The order of the levels of a sum of two powers

In the continuum in three dimensions, H = −∇² + V(r) (ħ = 1, mass ½), with V(r) = r^(1/3) − 15/r. A level's label starts with its number of radial nodes plus one. In what order do the lowest levels come, and how short a proof does each step have?

Bounds are rounded outwards (lower ones down, upper ones up), and each staircase's heights away from the curve that it bounds, sometimes with an extra margin. Gaps between levels come from the printed numbers.

At a fixed energy ε, w = √r times the radial function obeys w″ = Qw in the variable ln r, with Q = (ℓ + ½)² + r²(V − ε). By Sturm's theorem its zeros count the sector's levels below ε, and raising Q can only remove zeros. So a staircase above Q can prove that one level is below ε, and a staircase below Q that the next is above. The table lists consecutive levels from a validated integration, with the running number of states, not counting spin. It then gives the uncertified kinetic energy, the gap to the next level, between the middles of their intervals and relative to the lower one's kinetic energy, a separating ε, and the fewest steps found for the two staircases, with at most 60 each and round radii.

level | E between | states | ⟨T⟩ | gap | ε | steps
1s | −55.69 and −55.68 | 1 | 56.4 | 75% | −26 | 5 + 2
1p | −13.2099 and −13.2098 | 4 | 14.3 | 0.37% | – | none found
2s | −13.1572 and −13.1571 | 5 | 14.4 | 56% | −6.4 | 6 + 3
1d | −5.1546 and −5.1545 | 10 | 6.61 | 0.87% | – | none found
2p | −5.0968 and −5.0967 | 13 | 6.63 | 0.49% | – | none found
3s | −5.0641 and −5.0640 | 14 | 6.64 | 43% | −3.1 | 10 + 3
1f | −2.2067 and −2.2066 | 21 | 3.94 | 1.4% | – | none found
2d | −2.1497 and −2.1496 | 26 | 3.95 | 1.1% | – | none found
3p | −2.1077 and −2.1076 | 29 | 3.97 | – | – | –

On a step of height ±k², let a be k times its length in ln r. Then y = w′/w becomes k(y + k tanh a)/(k + y tanh a) for +k², and k(y − k tan a)/(k + y tan a) for −k². A finite first step starts w at y = k, and the last step adds a zero if it's entered with y < −k. A wall is an infinitely high step, which starts w at zero or ends the count. Each row gives the radius where a step ends, its height (proved in interval arithmetic), a, the new y and the zeros so far. The proof itself uses unrounded a and y.

For 1s < −26, Q = 0.25 − 15r + 26r² + r^(7/3), and a staircase above Q must give at least one zero:
r | height | a | y | zeros
0.053 | 0.26 | – | 0.5099 | 0
0.12 | −0.47 | 0.5602 | 0.05445 | 0
0.44 | −1.16 | 1.399 | −4.773 | 0
0.86 | 7.29 | 1.809 | 3.278 | 1
∞ | wall | – | – | 1

For 1p > −26, Q = 2.25 − 15r + 26r² + r^(7/3), and a staircase below Q must give no zeros:
r | height | a | y | zeros
2.8 | 0.139 | – | 0.3728 | 0
∞ | 175.14 | – | k ≈ 13.23 | 0

For 2s < −6.4, Q = 0.25 − 15r + 6.4r² + r^(7/3), and a staircase above Q must give at least two zeros:
r | height | a | y | zeros
0.064 | 0.26 | – | 0.5099 | 0
0.14 | −0.68 | 0.6455 | −0.07581 | 0
0.58 | −1.71 | 1.859 | 3.629 | 1
1.4 | −6.01 | 2.160 | −6.011 | 1
2.35 | 7.69 | 1.436 | 3.778 | 2
∞ | wall | – | – | 2

For 1d > −6.4, Q = 6.25 − 15r + 6.4r² + r^(7/3), and a staircase below Q must give no zeros:
r | height | a | y | zeros
0.47 | 0.78 | – | 0.8832 | 0
1.85 | −1.36 | 1.598 | −1.630 | 0
∞ | 4.6 | – | k ≈ 2.145 | 0

For 3s < −3.1, Q = 0.25 − 15r + 3.1r² + r^(7/3), and a staircase above Q must give at least three zeros:
r | height | a | y | zeros
0.044 | 0.3 | – | 0.5477 | 0
0.086 | −0.4 | 0.4238 | 0.1886 | 0
0.15 | −1 | 0.5563 | −0.3877 | 0
0.48 | −1.9 | 1.603 | 4.353 | 1
0.67 | −6 | 0.8169 | 0.6030 | 1
0.94 | −8 | 0.9577 | −2.623 | 1
2.4 | −10.1 | 2.979 | −1.850 | 2
3 | −3.8 | 0.4350 | −4.932 | 2
4.1 | 17.8 | 1.318 | 101.7 | 3
∞ | wall | – | – | 3

For 1f > −3.1, Q = 12.25 − 15r + 3.1r² + r^(7/3), and a staircase below Q must give no zeros:
r | height | a | y | zeros
0.96 | 1.616 | – | 1.271 | 0
2.95 | −0.846 | 1.033 | −0.08127 | 0
∞ | 7.458 | – | k ≈ 2.731 | 0